A biaxial molecular magnet of spin 5 in a tilted field: bounds from sums of squares

A giant spin has the anisotropy D S_z² + E′(S_x² − S_y²), with D = −1 and E′ = 0.3, so that z is its easy axis and x its hard one. The Zeeman field is (12, 0, 1). On the 11 states of S = 5, with [S_x, S_y] = iS_z,
H = 0.3 S_x² − 0.3 S_y² − S_z² − 12 S_x − S_z.
Bound the lowest eigenvalue E.

Bounds are rounded outwards (lower ones down, upper ones up). Gaps and percentages come from the printed numbers, unless stated otherwise.

A coherent state along the unit vector n has ⟨S_x²⟩ = 22.5 n_x² + 2.5, so ⟨H⟩ = 6.75 n_x² − 6.75 n_y² − 22.5 n_z² − 60 n_x − 5 n_z − 2.5. At n = (√0.7599, 0, 0.49), E ≤ −57.526. At the unrounded minimum the curvatures of ⟨H⟩/S are 4.836 and 8.349, so harmonic fluctuations would lower its −57.5263 by (√8.349 − √4.836)²/4, to −57.6455 (uncertified). With m the projection on the unrounded best n, the states m = 4 and 3 lie 6.59 and 14.2 above m = 5, and |⟨5|H|3⟩| ≈ 1.31. Mixing m ≥ 3 gives E ≤ −57.6536, m ≥ 1 gives E ≤ −57.6827 and m ≥ −3 gives E ≤ −57.6878.

Berezin–Lieb. H is an integral over coherent-state projectors, which resolve the identity, of a function found by S_x → 6 n_x and S_x² → 6·6.5 n_x² − 3. So E is at least that function's minimum on the sphere. The function is 11.7 n_x² − 11.7 n_y² − 39 n_z² − 72 n_x − 6 n_z + 3. Adding 42.9 (n² − 1) and completing squares, E ≥ 3 − 42.9 − 36²/54.6 − 3²/3.9 ≥ −65.944.

Real squares. Adding 1.14 times the Casimir S_x² + S_y² + S_z² = 30 gives H + 34.2 = 1.44 S_x² + 0.84 S_y² + 0.14 S_z² − 12 S_x − S_z. Completing each square, E ≥ −34.2 − 6²/1.44 − 0.5²/0.14 ≥ −60.986. Equality would need the sharp values S_x ≈ 4.17, S_y = 0 and S_z ≈ 3.57, against ΔS_y ΔS_z ≥ |⟨S_x⟩|/2 ≈ 2.085.

Complex squares are positive too, and bring in the commutators:
A = 1.317 S_x + 0.935 iS_y − 5.985, A†A = 1.734489 S_x² + 0.874225 S_y² − 15.76449 S_x − 1.231395 S_z + 35.820225,
B = 0.017 S_z − 0.03 iS_y − 0.0325, B†B = 0.0009 S_y² + 0.000289 S_z² − 0.00051 S_x − 0.001105 S_z + 0.00105625.
With 1.017 times the Casimir,
H + 30.51 = 1.317 S_x² + 0.717 S_y² + 0.017 S_z² − 12 S_x − S_z = A†A/1.317 + B†B/0.017 + r S_y² − 5.985²/1.317 − 0.0325²/0.017,
where r = 0.717 − 0.935²/1.317 − 0.03²/0.017 ≈ 0.00026 > 0. So E ≥ −30.51 − 5.985²/1.317 − 0.0325²/0.017 ≥ −57.771.

Diagonalization gives E ≤ −57.687896, which is about 0.162 below the best coherent state's −57.5263. Gaps are shares of that 0.162. The ground state's unrounded moments give ⟨A†A/1.317⟩ ≈ 0.071, ⟨B†B/0.017⟩ ≈ 0.011 and ⟨r S_y²⟩ ≈ 0.00046. The harmonic estimate is too high by 26%. The best sums of squares of polynomials of degree d in the spin give these bounds, beside the (uncertified) moments of their dual solutions. Each row has its own certificate, which isn't printed, so d = 1 can beat the rounded squares above.
d | operators | E ≥ | gap | ⟨S_x²⟩ | ⟨S_y²⟩ | ⟨S_z²⟩ | ⟨S_x⟩ | ⟨S_z⟩ | time
1 | 4 | −57.770074 | 51% | 21.30 | 1.31 | 7.39 | 4.54 | 1.85 | 20 ms
2 | 9 | −57.687904 | 0.0049% | 20.47 | 1.77 | 7.76 | 4.44 | 2.21 | 50 ms
exact | – | −57.687897 | – | 20.47 | 1.77 | 7.76 | 4.44 | 2.21 | –

For other spins, with the linear terms multiplied by S/5, the energy, that scale and each method's gap are below. The row S = 5 uses the figures above, and the others unrounded ones.
S | E ≤ | scale | Berezin–Lieb | real squares | d = 1 | d = 2
5/2 | −15.145 | 0.107 | 4320% | 1418% | 317% | ≤0.01%
5 | −57.687 | 0.162 | 5096% | 2036% | 51% | 0.0049%
10 | −225.523 | 0.210 | 7422% | 3306% | 8.8% | 0.010%
20 | −892.466 | 0.318 | 9533% | 4483% | 3.3% | ≤0.01%